Charge transfer with six strictly correlated electrons on 5 sites of a simple cubic lattice

A finite lattice model has six electrons, at most two per site. The sites are A (0,0,0), B (0,1,0), C (1,0,1), D (0,1,1), E (1,1,1). The softened Coulomb pair energy 120/√(r² + 1) is rounded to w = 85, 69, 60 at squared distances r² = 1, 2, 3. A pair on one site has w = 120. For 0 ≤ x ≤ 1 the mean occupations are ρ = A 1.5 − x, B 2 − x, C 1.1, D 0.5 + x, E 0.9 + x. A plan is a mixture of configurations (lists of occupied sites) with these means, and V(x) is the least mean repulsion of any plan.

The pair energies are
    A   B   C   D   E
A 120  85  69  69  60
B     120  60  85  69
C         120  69  85
D             120  85
E                 120

Lower bounds. For a potential u on the sites, let c be the least of repulsion minus summed u over the 45 configurations. Averaging over a plan gives V(x) ≥ c + Σ u_i ρ_i(x), a line of slope u_D + u_E − u_A − u_B. Each u below is optimal at the stated x, and a configuration that attains c is in brackets.
1. At x = 0, u = (35, 51, 10, 9, 0) has c = 1181 − 182 = 999 (AABBCE) and Σuρ = 170 − 77x, so V ≥ 1169 − 77x.
2. At x = 1, u = (0, 60, 51, 101, 92) has c = 1164 − 405 = 759 (ABCDDE) and Σuρ = 309.4 + 133x, so V ≥ 1068.4 + 133x.
3. Lines 1 and 2 cross at x ≈ 0.48, where u = (0, 16, 0, 6, 16) has c = 1139 − 38 = 1101 (AABCDE) and Σuρ = 49.4 + 6x, so V ≥ 1150.4 + 6x.
4. Lines 1 and 3 cross at x ≈ 0.22, where u = (26, 42, 1, 0, 10) has c = 1181 − 147 = 1034 (AABBCE) and Σuρ = 133.1 − 58x, so V ≥ 1167.1 − 58x.
5. Lines 2 and 3 cross at x ≈ 0.65, where u = (0, 60, 26, 69, 60) has c = 1155 − 275 = 880 (ABBCDE) and Σuρ = 237.1 + 69x, so V ≥ 1117.1 + 69x.
6. Lines 3 and 4 cross at x ≈ 0.26, where u = (1, 17, 1, 0, 10) has c = 1139 − 30 = 1109 (AABCDE) and Σuρ = 45.6 − 8x, so V ≥ 1154.6 − 8x.
7. Lines 3 and 5 cross at x ≈ 0.53, where u = (0, 42, 26, 51, 42) has c = 1155 − 203 = 952 (ABBCDE) and Σuρ = 175.9 + 51x, so V ≥ 1127.9 + 51x.
8. Lines 2 and 5 cross at x ≈ 0.76, where u = (0, 60, 51, 94, 85) has c = 1164 − 384 = 780 (ABCDDE) and Σuρ = 299.6 + 119x, so V ≥ 1079.6 + 119x.

Upper bounds. At both ends, and wherever the highest line changes, a plan attains it:
x = 0: 0.5 AABBCE + 0.4 ABBCDE + 0.1 ABBCCD costs 0.5·1181 + 0.4·1155 + 0.1·1165 = 1169.
Lines 1 and 4, x = 1.9/19 = 0.1: 0.5 ABBCDE + 0.3 AABBCE + 0.1 AABCDE + 0.1 ABBCCE costs 0.5·1155 + 0.3·1181 + 0.1·1139 + 0.1·1156 = 1161.3.
Lines 4 and 6, x = 12.5/50 = 0.25: 0.5 ABBCDE + 0.25 AABCDE + 0.15 ABBCEE + 0.1 ABBCCE costs 0.5·1155 + 0.25·1139 + 0.15·1165 + 0.1·1156 = 1152.6.
Lines 6 and 3, x = 4.2/14 = 0.3: 0.5 ABBCDE + 0.2 AABCDE + 0.2 ABBCEE + 0.1 ABCCDE costs 0.5·1155 + 0.2·1139 + 0.2·1165 + 0.1·1139 = 1152.2.
Lines 3 and 7, x = 22.5/45 = 0.5: 0.5 ABBCDE + 0.4 ABCDEE + 0.1 ABCCDE costs 0.5·1155 + 0.4·1155 + 0.1·1139 = 1153.4.
Lines 7 and 5, x = 10.8/18 = 0.6: 0.5 ABCDEE + 0.3 ABBCDE + 0.1 ABCDDE + 0.1 BBCCDE costs 0.5·1155 + 0.3·1155 + 0.1·1164 + 0.1·1181 = 1158.5.
Lines 5 and 8, x = 37.5/50 = 0.75: 0.5 ABCDEE + 0.25 ABCDDE + 0.15 BBCDEE + 0.1 BBCCDE costs 0.5·1155 + 0.25·1164 + 0.15·1215 + 0.1·1181 = 1168.85.
Lines 8 and 2, x = 11.2/14 = 0.8: 0.5 ABCDEE + 0.2 ABCDDE + 0.2 BBCDEE + 0.1 BCCDDE costs 0.5·1155 + 0.2·1164 + 0.2·1215 + 0.1·1215 = 1174.8.
x = 1: 0.5 ABCDEE + 0.4 BCDDEE + 0.1 BCCDDE costs 0.5·1155 + 0.4·1256 + 0.1·1215 = 1201.4.
Mixing neighbouring plans attains it in between, so V is exact throughout. Its greatest sag below its end-to-end chord is 31.8, and relative to that the largest gap was 67% with 2 lines, 23% with 3 or 4, 4.0% with 5 or 6 and 1.7% with 7.

At a kink two potentials are optimal, so their difference stops a combination of counts n from fluctuating:
x | slope | in every optimal plan
0.1 | −77 → −58 | n(E) = 1
0.25 | −58 → −8 | n(AB) = 3
0.3 | −8 → 6 | n(DE) = 2
0.5 | 6 → 51 | 19n(D) − 26n(A) = −7
0.6 | 51 → 69 | n(AC) = 2
0.75 | 69 → 119 | n(AB) = 2
0.8 | 119 → 133 | n(DE) = 3
For any bias b between −58 and −8, V(x) − bx is least at x = 0.25.